The zero-point energy of springs on a star with five arms

Each site has a position x and a momentum p = −i∂/∂x. Enclose the lowest eigenvalue E₀ of
  (a) 2H = Σ pᵢ² + x₁² + 3x₂² + 3x₃² + 3x₄² + 3x₅² + 3x₆² + 3(x₁ − x₂)² + 3(x₁ − x₃)² + 3(x₁ − x₄)² + 3(x₁ − x₅)² + 3(x₁ − x₆)²
  (b) 2H = Σ pᵢ² + x₁² + x₂² + x₃² + x₄² + x₅² + x₆² + 4(x₁ − x₂)² + 4(x₁ − x₃)² + 4(x₁ − x₄)² + 4(x₁ − x₅)² + 4(x₁ − x₆)²

Bounds are rounded outwards (lower ones down, upper ones up), and the rounded matrix W has its diagonal lowered where the proof needs it. Percentages come from the rounded numbers as printed.

(a) The potential is xᵀKx/2, with K = [[16, −3, −3, −3, −3, −3], [−3, 6, 0, 0, 0, 0], [−3, 0, 6, 0, 0, 0], [−3, 0, 0, 6, 0, 0], [−3, 0, 0, 0, 6, 0], [−3, 0, 0, 0, 0, 6]]. Dropping the springs gives E₀ ≥ 1/2 + 5√3/2 ≥ 4.8301, and a product of Gaussians gives E₀ ≤ ½Σ√Kᵢᵢ = 2 + 5√6/2 ≤ 8.1238. The exact answer is ½ tr √K, so let W be a rounded, symmetric √K. With A = ∇ + Wx and R = K − W², 2H = A†·A + ΣWᵢᵢ + xᵀRx. If R is diagonally dominant then R ⪰ 0, and ½ tr W is a lower bound. The energy of the state exp(−xᵀWx/2) exceeds that by ¼ tr(RW⁻¹), which is at most (tr R)/(4w) if W ⪰ w > 0.

Keeping only the diagonal and the bonds, take W = [[3.7, −0.5, −0.5, −0.5, −0.5, −0.5], [−0.5, 2.1, 0, 0, 0, 0], [−0.5, 0, 2.1, 0, 0, 0], [−0.5, 0, 0, 2.1, 0, 0], [−0.5, 0, 0, 0, 2.1, 0], [−0.5, 0, 0, 0, 0, 2.1]].
Then R = [[1.06, −0.1, −0.1, −0.1, −0.1, −0.1], [−0.1, 1.34, −0.25, −0.25, −0.25, −0.25], [−0.1, −0.25, 1.34, −0.25, −0.25, −0.25], [−0.1, −0.25, −0.25, 1.34, −0.25, −0.25], [−0.1, −0.25, −0.25, −0.25, 1.34, −0.25], [−0.1, −0.25, −0.25, −0.25, −0.25, 1.34]], whose diagonal dominates by 0.56, 0.24, 0.24, 0.24, 0.24, 0.24. So E₀ ≥ 7.1. Gershgorin's discs give w = 1.2, and E₀ ≤ 7.1 + 7.76/(4·1.2) = 523/60 ≤ 8.7167, which does not improve on the earlier upper bound.

Take W = [[3.8, −0.5, −0.5, −0.5, −0.5, −0.5], [−0.5, 2.35, −0.05, −0.05, −0.05, −0.05], [−0.5, −0.05, 2.35, −0.05, −0.05, −0.05], [−0.5, −0.05, −0.05, 2.35, −0.05, −0.05], [−0.5, −0.05, −0.05, −0.05, 2.35, −0.05], [−0.5, −0.05, −0.05, −0.05, −0.05, 2.35]].
Then R = [[0.31, −0.025, −0.025, −0.025, −0.025, −0.025], [−0.025, 0.2175, −0.0225, −0.0225, −0.0225, −0.0225], [−0.025, −0.0225, 0.2175, −0.0225, −0.0225, −0.0225], [−0.025, −0.0225, −0.0225, 0.2175, −0.0225, −0.0225], [−0.025, −0.0225, −0.0225, −0.0225, 0.2175, −0.0225], [−0.025, −0.0225, −0.0225, −0.0225, −0.0225, 0.2175]], whose diagonal dominates by 0.185, 0.1025, 0.1025, 0.1025, 0.1025, 0.1025. So E₀ ≥ 7.775. Gershgorin's discs give w = 1.3, and E₀ ≤ 7.775 + 1.3975/(4·1.3) = 1287/160 ≤ 8.0438.

Hence 7.775 ≤ E₀ ≤ 8.0438, a gap of 8.4% of the upper bound on what the springs add (8.0438 − 4.8301 = 3.2137). Numerically (uncertified) E₀ ≈ 7.9107, so the lower bound has 50% of the slack.

(b) Now K = [[21, −4, −4, −4, −4, −4], [−4, 5, 0, 0, 0, 0], [−4, 0, 5, 0, 0, 0], [−4, 0, 0, 5, 0, 0], [−4, 0, 0, 0, 5, 0], [−4, 0, 0, 0, 0, 5]]. Without springs, E₀ ≥ 3, and a product of Gaussians gives E₀ ≤ ½Σ√Kᵢᵢ = 5√5/2 + √21/2 ≤ 7.8815.

Keeping only the diagonal and the bonds, take W = [[4.1, −0.7, −0.7, −0.7, −0.7, −0.7], [−0.7, 1.5, 0, 0, 0, 0], [−0.7, 0, 1.5, 0, 0, 0], [−0.7, 0, 0, 1.5, 0, 0], [−0.7, 0, 0, 0, 1.5, 0], [−0.7, 0, 0, 0, 0, 1.5]].
Then R = [[1.74, −0.08, −0.08, −0.08, −0.08, −0.08], [−0.08, 2.26, −0.49, −0.49, −0.49, −0.49], [−0.08, −0.49, 2.26, −0.49, −0.49, −0.49], [−0.08, −0.49, −0.49, 2.26, −0.49, −0.49], [−0.08, −0.49, −0.49, −0.49, 2.26, −0.49], [−0.08, −0.49, −0.49, −0.49, −0.49, 2.26]], whose diagonal dominates by 1.34, 0.22, 0.22, 0.22, 0.22, 0.22. So E₀ ≥ 5.8. Gershgorin's discs give w = 0.6, and E₀ ≤ 5.8 + 13.04/(4·0.6) = 337/30 ≤ 11.2334, which does not improve on the earlier upper bound.

Take W = [[4.25, −0.65, −0.65, −0.65, −0.65, −0.65], [−0.65, 2.05, −0.1, −0.1, −0.1, −0.1], [−0.65, −0.1, 2.05, −0.1, −0.1, −0.1], [−0.65, −0.1, −0.1, 2.05, −0.1, −0.1], [−0.65, −0.1, −0.1, −0.1, 2.05, −0.1], [−0.65, −0.1, −0.1, −0.1, −0.1, 2.05]].
Then R = [[0.825, −0.165, −0.165, −0.165, −0.165, −0.165], [−0.165, 0.335, −0.0425, −0.0425, −0.0425, −0.0425], [−0.165, −0.0425, 0.335, −0.0425, −0.0425, −0.0425], [−0.165, −0.0425, −0.0425, 0.335, −0.0425, −0.0425], [−0.165, −0.0425, −0.0425, −0.0425, 0.335, −0.0425], [−0.165, −0.0425, −0.0425, −0.0425, −0.0425, 0.335]], whose diagonal dominates by 0, 0, 0, 0, 0, 0. So E₀ ≥ 7.25. Gershgorin's discs give w = 1, and E₀ ≤ 7.25 + 2.5/(4·1) = 7.875.

Hence 7.25 ≤ E₀ ≤ 7.875, a gap of 13% of the upper bound on what the springs add (7.875 − 3 = 4.875). Numerically E₀ ≈ 7.4721, so the upper bound has 64% of the slack.